XY ring of five spins with a staggered mode

With Pauli matrices X, Y, Z, and no cut-off on the quanta, whose energy is the unit,
H = h + a†a + gV(a + a†), g = 0.5,
h = 0.25(X₁X₂ + Y₁Y₂ + X₁X₅ + Y₁Y₅ + X₂X₃ + Y₂Y₃ + X₃X₄ + Y₃Y₄ + X₄X₅ + Y₄Y₅),
V = Z₁ − Z₂ + Z₃ + Z₄ − Z₅.
Enclose the lowest energy E.

Bounds are rounded outwards (lower ones down, upper ones up). Gaps come from the printed numbers.

h has the lowest level −1.309. With |A|² = A†A, dropping |a + gV|² leaves h − 0.25V² ≥ −6.418, where
V² = 5 − 2(Z₁Z₂ − Z₁Z₃ − Z₁Z₄ + Z₁Z₅ + Z₂Z₃ + Z₂Z₄ − Z₂Z₅ − Z₃Z₄ + Z₃Z₅ + Z₄Z₅).
The bound ignores the commutators
C = [h, V] = i(X₁Y₂ − Y₁X₂ + X₁Y₅ − Y₁X₅ − X₂Y₃ + Y₂X₃ + X₄Y₅ − Y₄X₅),
D = [V, C] = −4(X₁X₂ + Y₁Y₂ + X₁X₅ + Y₁Y₅ + X₂X₃ + Y₂Y₃ + X₄X₅ + Y₄Y₅),
C†C = 8 − 2(Z₁Z₂ − X₁X₃ − Y₁Y₃ − X₁X₄ − Y₁Y₄ + Z₁Z₅ + Z₂Z₃ − X₂X₅ − Y₂Y₅ + Z₄Z₅) − 2(X₁X₂Y₃Y₅ − X₁Y₂X₃Y₅ − Y₁X₂Y₃X₅ + Y₁Y₂X₃X₅ − X₁Y₂X₄Y₅ + X₁Y₂Y₄X₅ + Y₁X₂X₄Y₅ − Y₁X₂Y₄X₅ + X₂Y₃X₄Y₅ − X₂Y₃Y₄X₅ − Y₂X₃X₄Y₅ + Y₂X₃Y₄X₅).

Eigenstates have ⟨[H, Va]⟩ = ⟨(C − V)a − gV²⟩ = 0. Adding cg times this and its adjoint turns the square into |a + g(1 − c)V − gcC|², and leaves h − g²[(1 + c²)V² − c(1 − c)D + c²C†C]. Its lowest level, a lower bound on E for any c, is at least −6.396 at c = 0.02, −6.390 at 0.03, −6.385 at 0.05, −6.420 at 0.1 and −6.521 at 0.15 (near the best of eleven values tried, 20 ms in all). For c = 0.05 the operator is
h − 0.250625V² + 0.011875D − 0.000625C†C = −1.258125 + 0.2025(X₁X₂ + Y₁Y₂ + X₁X₅ + Y₁Y₅ + X₂X₃ + Y₂Y₃ + X₄X₅ + Y₄Y₅) + 0.5025(Z₁Z₂ + Z₁Z₅ + Z₂Z₃ + Z₄Z₅) − 0.00125(X₁X₃ + Y₁Y₃ + X₁X₄ + Y₁Y₄ + X₂X₅ + Y₂Y₅) − 0.50125(Z₁Z₃ + Z₁Z₄ − Z₂Z₄ + Z₂Z₅ + Z₃Z₄ − Z₃Z₅) + 0.25(X₃X₄ + Y₃Y₄) + 0.00125(X₁X₂Y₃Y₅ − X₁Y₂X₃Y₅ − Y₁X₂Y₃X₅ + Y₁Y₂X₃X₅ − X₁Y₂X₄Y₅ + X₁Y₂Y₄X₅ + Y₁X₂X₄Y₅ − Y₁X₂Y₄X₅ + X₂Y₃X₄Y₅ − X₂Y₃Y₄X₅ − Y₂X₃X₄Y₅ + Y₂X₃Y₄X₅).

The adiabatic bound works with the coordinate q = (a + a†)/2 instead. The zero-point energy of an oscillator of frequency κ gives a†a ≥ (1 − κ²)q² − (1 − κ)/2, and what is left can be minimized at each q. The lowest level of h + qV is concave in q, so it lies above its chords, and its slope is at most 5 in size. At q = 0, ±0.4, …, ±3.2 it is at least −1.31, −2.527, −4.298, −6.204, −8.155, −10.124, −12.104, −14.089, −16.078. With κ = 0.05 the worst piece is −0.194 − 4.9625q + 0.9975q² − 0.475, at q ≈ 2.487, so E ≥ −6.842. A finer and wider grid gives −6.841 at κ = 0.05, and a coherent state at q = 2.5 gives E ≤ −6.349.

Ritz gives −2.515 with 1 quantum, −3.567 with 2, −4.899 with 4, −6.029 with 8 and −6.3523 with 16. From below, E ≥ x if every 32×32 pivot Fₙ = h + n − x − (n + 1)g²VFₙ₊₁⁻¹V is positive, where a completed square shows Fₙ ≥ n/2 for large n. With that and Ritz at 47 quanta, E is in [−6.3539171, −6.3539170] (0.1 s). Relative to the shift from h's level (≈ 5.04) the gaps are 1.3% (square), 0.62% (commutator) and 9.7% (adiabatic).

uncertified means | h | V² | D | C†C
lowest level at c = 0 | −0.33 | 24.33 | 5.34 | 15.46
at c = 0.05 | −0.27 | 24.56 | 4.31 | 15.69
Ritz state, with ⟨a†a⟩ ≈ 6.1 | −0.21 | 24.73 | 3.32 | 16.00

As g varies, with the lower bounds on the left:
g | square | commutator (c) | adiabatic (κ) | E | coherent state
0.125 | −1.470 | −1.436 (0.2) | −1.610 (0.65) | [−1.406, −1.405] | −1.360
0.25 | −2.162 | −2.082 (0.15) | −2.403 (0.2) | [−2.003, −2.002] | −1.951
0.375 | −3.811 | −3.760 (0.1) | −4.177 (0.05) | [−3.706, −3.705] | −3.691
0.5 | −6.418 | −6.385 (0.05) | −6.841 (0.05) | [−6.354, −6.353] | −6.349
0.75 | −14.137 | −14.122 (0.02) | −14.607 (0) | [−14.108, −14.107] | −14.106
1 | −25.042 | −25.034 (0.01) | −25.525 (0) | [−25.026, −25.025] | −25.024